Anticommutation bounds for the Kitaev model on an 11-site fragment of the body-centred cubic lattice

With Pauli matrices X, Y, Z on 11 sites, H is the sum of
−XᵢXⱼ on i–j = 2–4, 3–7, 5–8, 6–9
−2YᵢYⱼ on i–j = 1–3, 4–9, 5–7, 6–10, 8–11
−ZᵢZⱼ on i–j = 1–5, 2–6, 3–8, 4–10, 9–11
Bound its lowest eigenvalue E₀.

Bounds are rounded outwards (lower ones down, upper ones up). Percentages come from the printed bounds.

The 14 terms alone give E₀ ≥ −9×1 − 5×2 = −19. If strings P anticommute in pairs, (Σ cP)² = Σ c². Split H into such groups, and add up their minima:
  −X₂X₄ − 2Y₄Y₉ − Z₄Z₁₀ ≥ −√6
  −X₃X₇ − 2Y₁Y₃ − Z₃Z₈ ≥ −√6
  −X₅X₈ − 2Y₅Y₇ − Z₁Z₅ ≥ −√6
  −X₆X₉ − 2Y₆Y₁₀ − Z₂Z₆ ≥ −√6
  −2Y₈Y₁₁ − Z₉Z₁₁ ≥ −√5
So E₀ ≥ −4×√6 − √5 ≥ −12.035.

From above, take a stabilizer state with Y₁Y₃ = Y₄Y₉ = Y₅Y₇ = Y₆Y₁₀ = Y₈Y₁₁ = +1. The other 9 terms average 0, as each anticommutes with one of these (X₂X₄ with Y₄Y₉, X₃X₇ with Y₁Y₃, X₅X₈ with Y₅Y₇, X₆X₉ with Y₄Y₉, Z₁Z₅ with Y₁Y₃, Z₂Z₆ with Y₆Y₁₀, Z₃Z₈ with Y₁Y₃, Z₄Z₁₀ with Y₄Y₉, …). So E₀ ≤ −5×2 = −10.

A Lanczos vector on 2048 states certifies E₀ ≤ −11.73828. Relative to that upper bound, the groups are 2.5% off and the stabilizer state 15%. A moment bound minimizes ⟨H⟩ requiring only ⟨O†O⟩ ≥ 0, for O in the span of 1 and:
  the 33 single Paulis (14 moments after symmetry): no gain over −19
  the 14 terms, knowing only which anticommute (Lovász): E₀ ≥ −12.016, 2.4% off
  the terms, with their true products (82 moments): E₀ ≥ −12.016, 2.4% off
  + all strings on a site or bond (124 moments): E₀ ≥ −12.016, 2.4% off
  + products of touching terms (279 moments, 0.1 s): E₀ ≥ −11.764, 0.22% off
  + products of any two terms (779 moments, 0.6 s): E₀ ≥ −11.73829, <0.001% off

Uncertified means of each type of term:
term | Lovász | last relaxation | a ground state
XX | 0.394 | 0.352 | 0.350
YY | 0.833 | 0.848 | 0.848
ZZ | 0.421 | 0.370 | 0.372